⁸⁴Se in the f5/2–p3/2–p1/2–g9/2 shell model with a quadrupole force

⁸⁴Se is modelled as six protons outside an inert ⁷⁸Ni core, in the finite basis of the orbits 0f5/2, 1p3/2, 1p1/2 and 0g9/2 at ε = 0, 1.1, 2.5 and 4 MeV. They interact only through the force −0.03 MeV·(r₁r₂/b²)² P₂(cos θ₁₂) between distinct nucleons, for oscillator orbitals of length b. Bound the ground-state energy E, the lowest of 6,161 levels.

After allowing for any numerical error, bounds are rounded outwards (lower ones down, upper ones up). Gaps come from the printed numbers.

Some diagonal elements of the interaction V, in MeV:
f5/2–f5/2, J = 0, 2, 4: −0.139, −0.014, 0.069
f5/2–p3/2, J = 1…4: −0.090, −0.002, 0.092, −0.024
f5/2–p1/2, J = 2, 3: −0.017, 0.084
p3/2–p3/2, J = 0, 2: −0.121, 0.073
p3/2–p1/2, J = 1, 2: 0.121, 0.024
p1/2–p1/2, J = 0: 0
Between J = 0 pairs in f5/2, p3/2, p1/2, g9/2, V ≈ [−0.139, −0.029, −0.145, 0; −0.029, −0.121, −0.172, 0; −0.145, −0.172, 0, 0; 0, 0, 0, −0.220].

Average over all determinants of (f5/2)⁶. Pair counts times means of the unrounded V are 15·0.028 for f5/2–f5/2. With Σε = 0, this centroid gives E ≤ 0.42.

H is the sum over 15 pairs of V + (ε₁ + ε₂)/5, whose lowest eigenvalues are at least −0.163 (J = 0⁺), −0.044 (J = 2⁺), 0.052 (J = 4⁺) and 0.129 (J = 1⁺). So E ≥ 15·(−0.163) ≥ −2.45. By Yang's bound one pair state holds at most 6·18/(2·22) = 27/11 pairs, so filling the multiplets gives E ≥ (27/11)·(−0.163) + (135/11)·(−0.044) + (3/11)·0.052 ≥ −0.93.

Minimizing ⟨H⟩ over two-body density matrices that obey necessary conditions gives a lower bound. Coupled to good angular momentum, the matrix has 65 entries. D, Q and G require ⟨O†O⟩ ≥ 0 for O = aa, a†a† and a†a, and T1 and T2 require ⟨O†O + OO†⟩ ≥ 0 for a†a†a† and a†a†a, in blocks labelled by the rank and parity of O. Where a row's optimum clearly violates a block not yet imposed, one is named.
conditions | blocks, largest size | E ≥ | gap | violated eigenvalue | time
D | 13, 6 | −2.4412 | 895% | G(1⁺): −3.9 | 20 ms
DQ | 26, 6 | 0.2160 | 60% | G(1⁺): −2.0 | 50 ms
DG | 29, 9 | 0.4029 | 1.1% | – | 80 ms
DQG | 42, 9 | 0.4033 | 0.97% | – | 0.1 s
+T1 | 63, 16 | 0.4052 | 0.38% | – | 0.2 s
+T2 | 88, 50 | 0.4061 | 0.094% | – | 1 s
From above, Hartree–Fock (80 ms) gives 0.4166, seniority 0 (15 states, 10 ms) gives 0.4116 and diagonalization in the better parity sector (3,103 states, 70 ms) gives 0.4064. So 0.4061 ≤ E ≤ 0.4064 MeV, with the lower bound from the +T2 row, whose own certificate isn't printed. Gaps to that upper bound are shares of 0.318 MeV, the depth of V's lowest eigenvalue.

Of DQG's 16 G blocks, this matters most. Listed, from unrounded values, are the lowest eigenvalue at the DQ optimum, the MeV lost if the block is dropped, and its squares' value in the trial state.
block | eigenvalue | loss | value
(2⁺) | −2.00 | 0.0084 | <0.001

The orbits' occupations (uncertified), and the number of pairs in the fullest J = 0 state, with I the total spin:
optimum | f5/2 | p3/2 | p1/2 | g9/2 | pairs | ⟨I²⟩
DQ | 3.00 | 2.00 | 1.00 | <0.001 | 15.00 | −138.0
DQG | 5.99 | 0.01 | 0.003 | <0.001 | 1.00 | 0.005
+T1 | 5.99 | 0.003 | 0.003 | <0.001 | 1.00 | 0.0
+T2 | 5.99 | 0.003 | 0.003 | <0.001 | 1.00 | 0.0
Hartree–Fock | 6.00 | 0 | 0 | 0 | 1.00 | 0
seniority 0 | 6.00 | <0.001 | 0.002 | 0 | 1.00 | 0
diagonalization | 5.99 | 0.002 | 0.003 | <0.001 | 1.00 | 0.0

With ⟨H⟩ ≤ 0.41 added, the last rung proves that the lowest state has, on average, 5.98 to 6.00 nucleons in f5/2, 0.00 to 0.02 in p3/2, 0.00 to 0.01 in p1/2 and 0.00 to 0.01 in g9/2.